Ground-state bootstrap of an anharmonic well in a magnetic field

A spinless particle of unit mass and charge moves in ℝ², with ħ = 1, in a uniform field B = 3 across the plane. H = ½(p − A)² + V, with A = ½B(−y, x) and
  V = 2x² + 0.5x⁴ + 0.5y² + 0.25y⁴ − 0.5x²y².
Bound the ground energy E₀ on both sides.

Bounds, including those on V and trial energies, are rounded outwards (lower ones down, upper ones up). Widths, growth factors and percentages come from the printed numbers, and keep two significant digits.

Expanded,
  H = 0.5p_x² + 0.5p_y² − 1.5xp_y + 1.5yp_x + 0.5x⁴ − 0.5x²y² + 0.25y⁴ + 3.125x² + 1.625y².
Means are averaged over the symmetries (x, y) → (−x, −y); y → −y with complex conjugation. The equations of motion are
  i[H, x] = p_x + 1.5y
  i[H, y] = p_y − 1.5x
  i[H, p_x] = 1.5p_y − 2x³ + xy² − 6.25x
  i[H, p_y] = −1.5p_x + x²y − y³ − 3.25y
and stationarity gives
  O = xy: ⟨xp_y⟩ + ⟨yp_x⟩ − 1.5⟨x²⟩ + 1.5⟨y²⟩ = 0
  O = xp_x: ⟨p_x²⟩ + 1.5⟨xp_y⟩ + 1.5⟨yp_x⟩ − 2⟨x⁴⟩ + ⟨x²y²⟩ − 6.25⟨x²⟩ = 0
  O = yp_y: ⟨p_y²⟩ − 1.5⟨xp_y⟩ − 1.5⟨yp_x⟩ + ⟨x²y²⟩ − ⟨y⁴⟩ − 3.25⟨y²⟩ = 0
No operator lowers the ground energy, so ⟨O†[H, O]⟩ ≥ 0:
  O = x − iy: −⟨xp_y⟩ + ⟨yp_x⟩ + 1.5⟨x²⟩ + 1.5⟨y²⟩ + 1 ≥ 0
  O = p_x + ip_y: −1.5⟨p_x²⟩ − 1.5⟨p_y²⟩ + 2⟨x³p_y⟩ + ⟨x²yp_x⟩ − ⟨xy²p_y⟩ − ⟨y³p_x⟩ + 6.25⟨xp_y⟩ − 3.25⟨yp_x⟩ + 2.5⟨x²⟩ + ⟨y²⟩ + 4.75 ≥ 0
  O = p_x − ip_y: 1.5⟨p_x²⟩ + 1.5⟨p_y²⟩ − 2⟨x³p_y⟩ − ⟨x²yp_x⟩ + ⟨xy²p_y⟩ + ⟨y³p_x⟩ − 6.25⟨xp_y⟩ + 3.25⟨yp_x⟩ + 2.5⟨x²⟩ + ⟨y²⟩ + 4.75 ≥ 0
  O = p_x − ix: −⟨p_x²⟩ + 1.5⟨xp_y⟩ − 1.5⟨yp_x⟩ − 2⟨x⁴⟩ + ⟨x²y²⟩ − 3.25⟨x²⟩ − 0.5⟨y²⟩ + 3.625 ≥ 0
  O = p_y − iy: −⟨p_y²⟩ + 1.5⟨xp_y⟩ − 1.5⟨yp_x⟩ + ⟨x²y²⟩ − ⟨y⁴⟩ − 0.5⟨x²⟩ − 1.75⟨y²⟩ + 2.125 ≥ 0
Products of x and p are Weyl-ordered.

The lowest Landau level and V ≥ −0.001, which a sum of squares proves, give E₀ ≥ 1.499. With mixed moments, H equals 2.13 + Σ v†Gv, where the positive pivots of G's Gaussian elimination show that it is a sum of squares:
  v = (y², x², 1), G = [0.25, −0.25, −0.0375; −0.25, 0.5, −0.0075; −0.0375, −0.0075, 0.017], pivots ≈ 0.25, 0.25, 0.0033
    v†Gv = 0.5x⁴ − 0.5x²y² + 0.25y⁴ − 0.015x² − 0.075y² + 0.017
  v = (p_y, ip_x, iy, x), G = [0.5, −0.349, −0.907, −0.75; −0.349, 0.5, 0.75, 1.24; −0.907, 0.75, 1.7, 1.69; −0.75, 1.24, 1.69, 3.14], pivots ≈ 0.50, 0.26, 0.0014, 0.0072
    v†Gv = 0.5p_x² + 0.5p_y² − 1.5xp_y + 1.5yp_x + 3.14x² + 1.7y² − 2.147
So E₀ ≥ 2.13.

By themselves, squares O†O with O above weight 2 add nothing, since their leading terms can't cancel. They count in the rows that impose both ⟨O†O⟩ ≥ 0 and ⟨O†[H, O]⟩ ≥ 0. The weights are 1 for x and y and 2 for each momentum. The table has the least and greatest ⟨H⟩ that the constraints allow, for all O up to a weight, from exactly checked semidefinite duals. The width between them is relative to E₀ − min V ≈ 2.21.

constraints | free moments | lower | upper | width | seconds
squares only | 9 | 2.136 | none | — | 0.02
both, weight 2 | 7 | 2.136 | 2.35 | 0.097 | 0.04
both, weight 3 | 15 | 2.21193 | 2.2176 | 0.0026 | 0.08
both, weight 4 | 24 | 2.21220067 | 2.212216 | 6.9×10⁻⁶ | 0.2
both, weight 5 | 39 | 2.21220156 | 2.21220158 | 9.0×10⁻⁹ | 0.7

A trial state with 46 oscillator states a mode gives E₀ ≤ 2.21220157. With constraints left out at weight 3, each bound's distance from the opposite end of the best interval, [2.21220156, 2.21220157], grows by the factor in brackets:

restriction | lower | upper
momenta appear in no product | 2.2096 (×9.6) | 2.35 (×26)
no O above weight 2 mixes variables | 2.2057 (×24) | 2.226 (×2.6)
⟨O†[H, O]⟩ ≥ 0 only to weight 2, stationarity kept | 2.136 (×280) | 2.35 (×26)
⟨O†O⟩ only to weight 2 | 2.136 (×280) | 2.35 (×26)

With ⟨H⟩ at most the trial state's energy, the constraints bound other means, beside uncertified values.

mean of | certified at weight 3 | an optimum with squares only
L = xp_y − yp_x | [0.0477, 0.0499] | 0.070
x² + y² | [0.4683, 0.4699] | 0.51
x² − y² | [−0.1216, −0.1199] | −0.15
(x² + y²)² | [0.4431, 0.4461] | 0.26

The trial states (x + iy)ᵐ exp(−(x² + y²)/4v) have energies
  m = 0: 0.25/v + 4.75v + 1.75v² ≤ 2.266 at v = 0.21
  m = 1: 0.5/v − 1.5 + 9.5v + 5.25v² ≤ 3.108 at v = 0.21
At B = 0, weight 3 and a trial state put the ground energy in [1.65864, 1.65922], so the diamagnetic shift is in [0.552981, 0.553562]. Keeping the zero-field state adds B²⟨x² + y²⟩/8 ≈ 0.674, which is 22% above the shift's upper bound. In other fields, at weight 3:

B | E₀ | ⟨xp_y − yp_x⟩
1.5 | [1.8107, 1.8184] | [0.0247, 0.0317]
4.5 | [2.7630, 2.7670] | [0.058, 0.072]
6 | [3.3935, 3.3964] | [0.069, 0.083]